Lehmann's bounds on two ¹A′ levels of LiHeH⁴⁺ (triangle with sides R and 3R/2 at 60°, R = 1.25 bohr)

Two electrons move in the continuum around fixed nuclei: Li is a distance R from H and He is 3R/2 from it, at an angle of 60°, where R = 1.25. In atomic units Ĥ = h₁ + h₂ + 1/r₁₂, with h = −∇²/2 − 3/r_Li − 1/r_H − 2/r_He. Energies omit the nuclear repulsion, 3/1.25 + 6/1.6536 + 2/1.875 ≈ 7.095. The point group is Cs, with Li at (−0.54, 0.31, 0), H at (−0.54, −0.94, 0) and He at (1.08, 0, 0). In the sector ¹A′ (totally symmetric), the levels are E₀ ≤ E₁ ≤ …, with each multiplet counted once. Enclose the lowest few together.

Energy bounds are rounded outwards (lower ones and ρ down, upper ones up), and certified gaps are rounded up. The height above E₀ and its percentage come from the printed bounds.

The states of h below −1.42 are counted by the eigenvalues above 1 of its Birman–Schwinger kernel. Expanding that in 1518 Sturmians, with a bound on the rest, shows that eigenvalue number 14 is at most 0.964, so there are only 13: 9×a′ + 4×a″. Gaussian orbitals |i⟩ approximate those, and 5×a′ + 2×a″ more allow for correlation. Bounds on their residuals prove h ≥ Σ eᵢ|i⟩⟨i| − 1.42(1 − P), where P projects on all 20. These are the main ones used below, with their radius about the centre of charge, their mean inverse distance from each kind of centre (which shows where they sit) and their e:

orbital | √⟨r²⟩ | ⟨1/r_Li⟩ | ⟨1/r_H⟩ | ⟨1/r_He⟩ | e
1a′ | 0.814 | 2.95 | 0.83 | 0.63 | −6.549
2a′ | 1.21 | 0.79 | 0.59 | 1.98 | −4.340
3a′ | 1.34 | 0.92 | 1.41 | 0.63 | −3.322
4a′ | 1.9 | 0.87 | 0.61 | 0.53 | −2.460
5a′ | 1.6 | 0.88 | 0.55 | 0.85 | −2.384
6a′ | 2.0 | 0.57 | 0.62 | 0.67 | −2.020

Without repulsion a configuration has its bare energy, the sum of its e. A state with an electron outside P is only known to lie above −6.549 − 1.42 = −7.969, a ceiling on every bound from these orbitals. Bazley's projection restores part of the repulsion: by Cauchy–Schwarz, 1/r₁₂ is at least the operator that is (Q r₁₂ Q)⁻¹ on a set Q of configurations and 0 elsewhere, so that replacement lowers every level.

Alone in Q, a configuration is lifted by 1/⟨r₁₂⟩, which is less than its true ⟨1/r₁₂⟩, while the others stay at their bare energies. The lowest few are:

sector | configuration | bare | ⟨r₁₂⟩ | bare + 1/⟨r₁₂⟩ | ⟨1/r₁₂⟩
¹A′ | (1a′)² | −6.549 − 6.549 = −13.098 | 0.7481 | −11.76 | 1.84
¹A′ | 1a′ 2a′ | −6.549 − 4.340 = −10.889 | 1.582 | −10.26 | 0.806
¹A′ | 1a′ 3a′ | −6.549 − 3.322 = −9.871 | 1.369 | −9.14 | 0.953
¹A′ | 1a′ 4a′ | −6.549 − 2.460 = −9.009 | 1.588 | −8.38 | 0.874
¹A′ | 1a′ 5a′ | −6.549 − 2.384 = −8.933 | 1.653 | −8.33 | 0.848
¹A′ | (2a′)² | −4.340 − 4.340 = −8.680 | 1.102 | −7.77 | 1.26
¹A′ | 1a′ 6a′ | −6.549 − 2.020 = −8.569 | 2.166 | −8.11 | 0.581

That projection supplies a ρ ≤ Eₙ. Take the lowest n Ritz functions ψ of K correlated Gaussians, with upper bounds λ and residuals r = (Ĥ − λ)ψ. If their matrix of (Ĥ − x)(Ĥ − ρ) has k negative eigenvalues, then at least k levels lie between x and ρ, so Eₙ₋ₖ > x. That is Lehmann's bound. Even with half its kinetic energy, h is certified to stay above −12. So with T the electrons' kinetic energy and any s > 0, Ĥ + c ≥ (T + s)/2 for c = 24 + s/2. Dividing the product by Ĥ + c gives a weighted bound, in which (ρ + c)μ takes the place of ‖r‖² when x is near λ, for a certified μ ≥ 2⟨r|(T + s)⁻¹|r⟩. For comparison, "one by one" estimates the gap from applying that to single functions from the top down, each taking as its ρ the better of the result for the level above and Bazley's bound on it.

¹A′ has 14·15/2 (a′⊗a′) + 6·7/2 (a″⊗a″) = 126 configurations. With Q made from the lowest orbitals:

orbitals | size of Q | E₀ ≥ | E₁ ≥ | E₂ ≥
1 | 1 | −11.762 | −10.889 | −9.871
2 | 3 | −11.741 | −10.220 | −9.871
3 | 6 | −11.728 | −10.218 | −9.121
4 | 7 | −11.725 | −10.218 | −9.121
6 | 16 | −11.693 | −10.197 | −9.120
9 | 31 | −11.686 | −10.184 | −9.109
13 | 55 | −11.682 | −10.183 | −9.088
16 | 88 | −11.618 | −10.163 | −9.078
20 | 126 | −11.574 | −10.152 | −9.037

Take n = 2, ρ = −9.037, s = 5 and c = 26.5. In brackets is each Ritz value's gap to its weighted lower bound, with both rounded outwards:

K | λ₀ | λ₁ | seconds
8 | −11.351 (1.173) | −10.012 (2.351) | 0.2
16 | −11.409 (0.268) | −10.072 (0.856) | 0.4
32 | −11.427 (0.065) | −10.094 (0.165) | 0.8
64 | −11.4311 (0.0100) | −10.098 (0.030) | 2.4
128 | −11.4316 (0.0013) | −10.0995 (0.0036) | 8.0
256 | −11.43171 (0.00017) | −10.09967 (0.00049) | 29

At K = 256, the certified gaps compare with the estimates from the matrix's diagonal alone:

level | ‖r‖²/(ρ − λ) | unweighted gap | μ(ρ + c)/(ρ − λ) | weighted gap | one by one
E₀ | 0.562/2.39471 ≈ 0.23 | 0.24 | 2.16×10⁻⁵·17.463/2.39471 ≈ 0.00016 | 0.00017 | 0.00027
E₁ | 0.693/1.06267 ≈ 0.65 | 0.66 | 2.93×10⁻⁵·17.463/1.06267 ≈ 0.00048 | 0.00049 | 0.00048

level | leading configurations (uncertified) | best enclosure | height above E₀
E₀ | (1a′)² 94% | [−11.43188, −11.43171] | —
E₁ | 1a′ 2a′ 94% | [−10.10016, −10.09967] | [1.33155, 1.33221] (±0.025%)